Magnetization steps of spins 1 on an elongated hexagonal bipyramid

All 14 sites have spin s = 1. H = Σ J Sᵢ·Sⱼ over 30 bonds:
J = 1 on the path 1–2–…–6, the path 7–8–…–12, 1–6, 1–7, 1–13, 2–8, 2–13, 3–9, 3–13, 4–10, 4–13, 5–11, 5–13, 6–12, 6–13, 7–12, 7–14, 8–14, 9–14, 10–14, 11–14, 12–14
Bound the lowest energy E(S) of each total spin. With M the total Sᶻ, which M are provably the ground state's in H − hM?

Bounds on E(S) are rounded outwards (lower ones down, upper ones up), and the largest ε is rounded up. Gaps, steps and percentages come from the printed numbers.

The polarized state has E(14) = 30×1 = 30. A magnon Σ uᵢS⁻ᵢ lowers this by ε if εuᵢ = Σⱼ J sⱼ(uᵢ − uⱼ). Here Σⱼ J sⱼ is 4 on {1…12} and 6 on {13,14}, which leads to ε(ε − 2)²(ε − 4)⁴(ε − 5)(ε − 6)²(ε − 7)²(ε² − 9ε + 12) = 0. The largest ε is the top root of ε² − 9ε + 12, just under 7.3723. With each spin split into 2s spins 1/2, magnons are bosons whose hard cores and SᶻSᶻ repulsion (J > 0) only raise the energy, so E(14 − k) ≥ 30 − 7.3723k, and ε is the saturation field.

For S = 10, split H − 6M into solvable pieces and their symmetry images, whose minima add up to a lower bound. S(A) sums the spins on the sites A, and a ⊗ b → c gives the sizes of two spins and of their sum. M′ is a piece's own M:
  0.25 S(1,2,13)² − M′ is least at spin 1: 0.25×2 − 1×1 = −0.5 [12 images]
  0.5 S(1,8)·S(2,7) − 2M′ is least at 2 ⊗ 2 → 3: 0.5×0 − 2×3 = −6 [6 images]
Bonds in several pieces get their full J: 2×0.5 = 1 on 1–2, 1–7, 1–13 (and bonds equivalent by symmetry). The pieces' fields total 2×2 + 2×1 = 6 on 1…12; 6×1 = 6 on 13, 14. Subtract the squares' s(s+1) terms, 18. The sum is −12×0.5 − 6×6 − 18 = −60, so at M = S, E(S) ≥ −60 + 6S.

A moment bound minimizes ⟨H⟩ requiring only ⟨O†O⟩ ≥ 0 for spin polynomials O of a given degree (at degree 3, scalars and vectors on connected sites), and that S² acts as S(S+1) in the moments used. From degree 2 it also uses two facts about a sector's lowest state: ⟨[H, Sᵢ·Sⱼ×Sₖ]⟩ = 0, and ⟨[O, [H, O]]⟩ ≥ 0 for O = Σ c Sᵢ·Sⱼ. At S = 10 the sizes are 10 (<0.1 s), 248 (0.3 s) and 1841 (7 s) moments. Certified bounds on E(S), with the pieces retuned for each S:
S | multiplets | magnons ≥ | pieces ≥ | degree 1 ≥ | degree 2 ≥ | degree 3 ≥ | trial ≤
13 | 13 | 22.627 | 21.545 | 6.499 | 22.364 | 22.627 | 22.628
12 | 91 | 15.255 | 13.090 | −0.001 | 15.333 | 15.543 | 15.551
11 | 441 | 7.883 | 6.000 | −6.001 | 8.920 | 9.233 | 9.322
10 | 1638 | 0.510 | 0.000 | −11.501 | 3.154 | 3.455 | 3.486
9 | 4914 | −6.862 | −6.000 | −16.501 | −2.071 | −1.714 | −1.494
8 | 12,285 | −14.234 | −12.000 | −21.001 | −6.789 | −6.423 | −6.101
7 | 26,091 | −21.607 | −16.500 | −25.001 | −11.001 | −10.645 | −10.256
6 | 47,619 | −28.979 | −21.000 | −28.501 | −14.702 | −14.365 | −13.948
5 | 75,075 | −36.351 | −24.000 | −31.501 | −17.884 | −17.567 | −17.147
4 | 102,102 | −43.723 | −27.000 | −34.001 | −20.542 | −20.240 | −19.839
3 | 118,482 | −51.096 | −30.000 | −36.001 | −22.670 | −22.375 | −22.012
2 | 113,841 | −58.468 | −33.000 | −37.501 | −24.265 | −23.964 | −23.658
1 | 83,097 | −65.840 | −34.500 | −38.501 | −25.322 | −25.004 | −24.767
0 | 30,537 | −73.213 | −36.000 | −39.001 | −25.840 | −25.478 | −25.331

Relative to the spectrum's width, about 30 + 25.331 = 55.331, the worst gaps to the trial energies are 87% for magnons (at S = 0), 19% for pieces (at S = 0), 29% for degree 1 (at S = 13), 1.4% for degree 2 (at S = 6) and 0.76% for degree 3 (at S = 5).

M = S is lowest wherever its trial energy − hS is below the lower bound − hS′ of every other spin S′. That proves these steps below saturation:
  M = 0 between h = 0 and −25.004 + 25.331 = 0.327
  M = 1 between h = −24.767 + 25.478 = 0.711 and −23.964 + 24.767 = 0.803
  M = 9 between h = −1.494 + 6.423 = 4.929 and 3.455 + 1.494 = 4.949
  M = 10 between h = 3.486 + 1.714 = 5.2 and 9.233 − 3.486 = 5.747
  M = 11 between h = 9.322 − 3.455 = 5.867 and 15.543 − 9.322 = 6.221
  M = 12 between h = 15.551 − 9.233 = 6.318 and 22.627 − 15.551 = 7.076
  M = 13 between h = 22.628 − 15.543 = 7.085 and 30 − 22.628 = 7.372
The widest of these, at 6/7 of the full M, spans 10% of the saturation field. The table leaves M = 2, 3, 4, 5, 6, 7 and 8 undecided.